Magnetization steps of spins 1/2 on a ring of 19 with third-neighbour bonds

All 19 sites have spin s = 1/2. H = Σ J Sᵢ·Sⱼ over 38 bonds:
J = 4 on 1–4, 1–17, 2–5, 2–18, 3–6, 3–19, 4–7, 5–8, 6–9, 7–10, 8–11, 9–12, 10–13, 11–14, 12–15, 13–16, 14–17, 15–18, 16–19
J = 3 on the path 1–2–…–19, 1–19
Bound the lowest energy E(S) of each total spin. With M the total Sᶻ, which M are provably the ground state's in H − hM?

Bounds on E(S) are rounded outwards (lower ones down, upper ones up), and the largest ε is rounded up. Gaps, steps and percentages come from the printed numbers.

The polarized state has E(19/2) = 19×0.75 + 19×1 = 33.25. A magnon Σ uᵢS⁻ᵢ lowers this by ε if εuᵢ = Σⱼ J sⱼ(uᵢ − uⱼ). Here Σⱼ J sⱼ is 7 on every site. The largest ε is just under 13.477 (2-fold). Magnons are bosons whose hard cores and SᶻSᶻ repulsion (J > 0) only raise the energy, so E(19/2 − k) ≥ 33.25 − 13.477k, and ε is the saturation field.

For S = 7/2, split H − 8M into solvable pieces and their symmetry images, whose minima add up to a lower bound. S(A) sums the spins on the sites A, and a ⊗ b → c gives the sizes of two spins and of their sum. M′ is a piece's own M:
  S₁·S₄ − M′ is least at 1/2 ⊗ 1/2 → 0: −0.75 − 1×0 = −0.75 [19 images]
  1.5 S(1,3)·S(4,19) − 1.5M′ is least at 1 ⊗ 1 → 0: 1.5×(−2) − 1.5×0 = −3 [19 images]
Bonds in several pieces get their full J: 2×1.5 = 3 on 1–2; 2×1.5 + 1 = 4 on 1–4 (and bonds equivalent by symmetry). The pieces' fields total 4×1.5 + 2×1 = 8 on every site. The sum is −19×0.75 − 19×3 = −71.25, so at M = S, E(S) ≥ −71.25 + 8S.

A moment bound minimizes ⟨H⟩ requiring only ⟨O†O⟩ ≥ 0 for spin polynomials O of a given degree (at degree 3, scalars and vectors on connected sites), and that S² acts as S(S+1) in the moments used. From degree 2 it also uses two facts about a sector's lowest state: ⟨[H, Sᵢ·Sⱼ×Sₖ]⟩ = 0, and ⟨[O, [H, O]]⟩ ≥ 0 for O = Σ c Sᵢ·Sⱼ. At S = 7/2 the sizes are 9 (<0.1 s), 369 (1 s) and 1962 (11 s) moments. Certified bounds on E(S), with the pieces retuned for each S:
S | multiplets | magnons ≥ | pieces ≥ | degree 1 ≥ | degree 2 ≥ | degree 3 ≥ | trial ≤
17/2 | 18 | 19.773 | 19.250 | −35.020 | 19.772 | 19.773 | 19.774
15/2 | 152 | 6.296 | 5.250 | −47.079 | 6.204 | 6.555 | 7.113
13/2 | 798 | −7.181 | −8.750 | −57.718 | −5.998 | −5.398 | −4.348
11/2 | 2907 | −20.658 | −22.750 | −66.939 | −16.620 | −15.904 | −14.521
9/2 | 7752 | −34.135 | −34.125 | −74.742 | −25.632 | −24.971 | −23.336
7/2 | 15,504 | −47.612 | −43.250 | −81.126 | −33.054 | −32.493 | −30.718
5/2 | 23,256 | −61.089 | −51.250 | −86.091 | −38.856 | −38.333 | −36.629
3/2 | 25,194 | −74.566 | −52.250 | −89.638 | −42.947 | −42.401 | −41.068
1/2 | 16,796 | −88.043 | −52.250 | −91.765 | −45.226 | −44.597 | −44.074

Relative to the spectrum's width, about 33.25 + 44.074 = 77.324, the worst gaps to the trial energies are 57% for magnons (at S = 1/2), 19% for pieces (at S = 5/2), 71% for degree 1 (at S = 17/2), 3.0% for degree 2 (at S = 7/2) and 2.3% for degree 3 (at S = 7/2).

M = S is lowest wherever its trial energy − hS is below the lower bound − hS′ of every other spin S′. That proves these steps below saturation:
  M = 1/2 between h = 0 and −42.401 + 44.074 = 1.673
  M = 15/2 between h = 7.113 + 5.398 = 12.511 and 19.773 − 7.113 = 12.66
  M = 17/2 between h = 19.774 − 6.555 = 13.219 and 33.25 − 19.774 = 13.476
The widest of these, at 1/19 of the full M, spans 12% of the saturation field. The table leaves M = 3/2, 5/2, 7/2, 9/2, 11/2 and 13/2 undecided.